Closed-form bounds for tetradecaheptaene in the Hubbard model

The molecule is C₁₄H₁₆, with the SMILES C=CC=CC=CC=CC=CC=CC=C. Its 14 carbons, numbered in that order, have one π orbital each, and the 13 bonds are 1–2–…–14. The Hamiltonian is H = −t Σ hᵢⱼ + U Σ nᵢ↑nᵢ↓, where hᵢⱼ = Σσ (c†ᵢσ cⱼσ + h.c.) hops along a bond. Here t = 1 and U = 4, so energies are in units of t.

We bracket E₀, the lowest energy of this finite lattice model with 14 π electrons, from the bond graph and its spectrum. Working figures are rounded, while bounds come from interval arithmetic.

Bounds are rounded outwards (lower ones down, upper ones up), and working figures to the nearest. Gaps and percentages come from the printed bounds, and a percentage after “at least” is rounded down.

The graph is bipartite, with the seven atoms 1, 3, 5, 7, 9, 11 and 13 on one sublattice and seven on the other, so by Lieb's theorem the ground state has spin 0. Its adjacency matrix A has no zero eigenvalues, and the eigenvalues are ±x, where y = x² solves y⁷ − 13y⁶ + 66y⁵ − 165y⁴ + 210y³ − 126y² + 28y − 1 = 0. So x = 1.9563, 1.8271, 1.6180, 1.3383, 1, 0.6180 and 0.2091. Dropping the repulsion gives E₀ ≥ −2Σx ≥ −17.134.

Langer and Mattis's bound splits H − 14 by spin, into two copies of Tσ + Σsᵢ(nᵢσ − ½), where Tσ is one spin's hopping and sᵢ = 2nᵢ,−σ − 1 = ±1 is conserved. With s the diagonal matrix of those signs, each is at least −½tr√(A² + 1 − (As + sA)). Changing sign on one sublattice reverses only the last term, so by concavity it can be dropped:
E₀ ≥ 14 − tr√(A² + 1) ≈ 14 − 2(2.1971 + 2.0829 + 1.9021 + 1.6706 + 1.4142 + 1.1756 + 1.0216) = −8.9282, and the certified bound is E₀ ≥ −8.929.

Counting closed walks avoids the eigenvalues. From tr A² = 26, Jensen's inequality gives E₀ ≥ 14 − 14√(13/7 + 1) ≥ −9.665. The graph has 13 bonds, 12 two-bond paths and 11 three-bond paths, so tr A⁴ = 2×13 + 4×12 = 74 and tr A⁶ = 2×13 + 12×12 + 6×11 = 236. The Gauss rule with these moments of y = x² has nodes at the roots of 6y² − 23y + 11, 0.5601 and 3.2732, with weights 7.3071 and 6.6929. It can only overestimate √(y + 1), whose fourth derivative is negative, so E₀ ≥ −8.963, which recovers 95% of the 0.736 that Jensen lost.

For upper bounds, let the two spins fill the negative levels of −A with opposite staggered potentials ±Δ. At Δ = 1.6, with ω = √(x² + Δ²), each eigenvalue ±x contributes −x²/ω to the hopping energy and Δ/ω to the total staggered moment.

x | eigenvalues | ω | x²/ω | Δ/ω
1.9563 | 2 | 2.5273 | 1.5143 | 0.6331
1.8271 | 2 | 2.4286 | 1.3746 | 0.6588
1.6180 | 2 | 2.2755 | 1.1505 | 0.7031
1.3383 | 2 | 2.0859 | 0.8586 | 0.7671
1.0000 | 2 | 1.8868 | 0.5300 | 0.8480
0.6180 | 2 | 1.7152 | 0.2227 | 0.9328
0.2091 | 2 | 1.6136 | 0.0271 | 0.9916

The hopping energy is −11.3556, and the moment per atom is m = 0.79064. Each atom's double occupancy is (1 − mᵢ²)/4, and uneven moments only lower the total, so this spin-density wave's repulsion is at most 14(1 − m²) ≈ 5.2484, and E₀ ≤ −6.107. A self-consistent unrestricted determinant reaches −6.125, with |n↑ − n↓| = 0.88 (1, 14), 0.77 (3, 4, 5, 6, 7, 8, 9, 10, 11, 12) and 0.76 (2, 13) on the atoms in brackets.

A product of singlets puts the two-electron ground state on 1–2, 3–4, 5–6, 7–8, 9–10, 11–12 and 13–14 (2 − √8 = −0.8284 each). The other six bonds average to zero, so E₀ ≤ −5.798.

With the unrestricted determinant, −8.929 ≤ E₀ ≤ −6.125, a gap of 46% of that state's binding energy from separate atoms. A matrix-product state of bond dimension 200 reaches −7.672, so at least 55% of that gap is on the upper side. Redoing the closed-form constructions at other U, with Δ retuned (to 0, the free determinant, for U ≤ 1), gives:

U | E₀ ≥ | ≤ spin-density wave | ≤ product of singlets | gap to the best of these
0.5 | −15.531 | −15.383 | −12.358 | 0.96%
1 | −14.177 | −13.633 | −10.930 | 4.0%
2 | −11.982 | −10.270 | −8.652 | 17%
8 | −5.652 | −3.199 | −3.304 | 71%
16 | −3.119 | −1.618 | −1.723 | 81%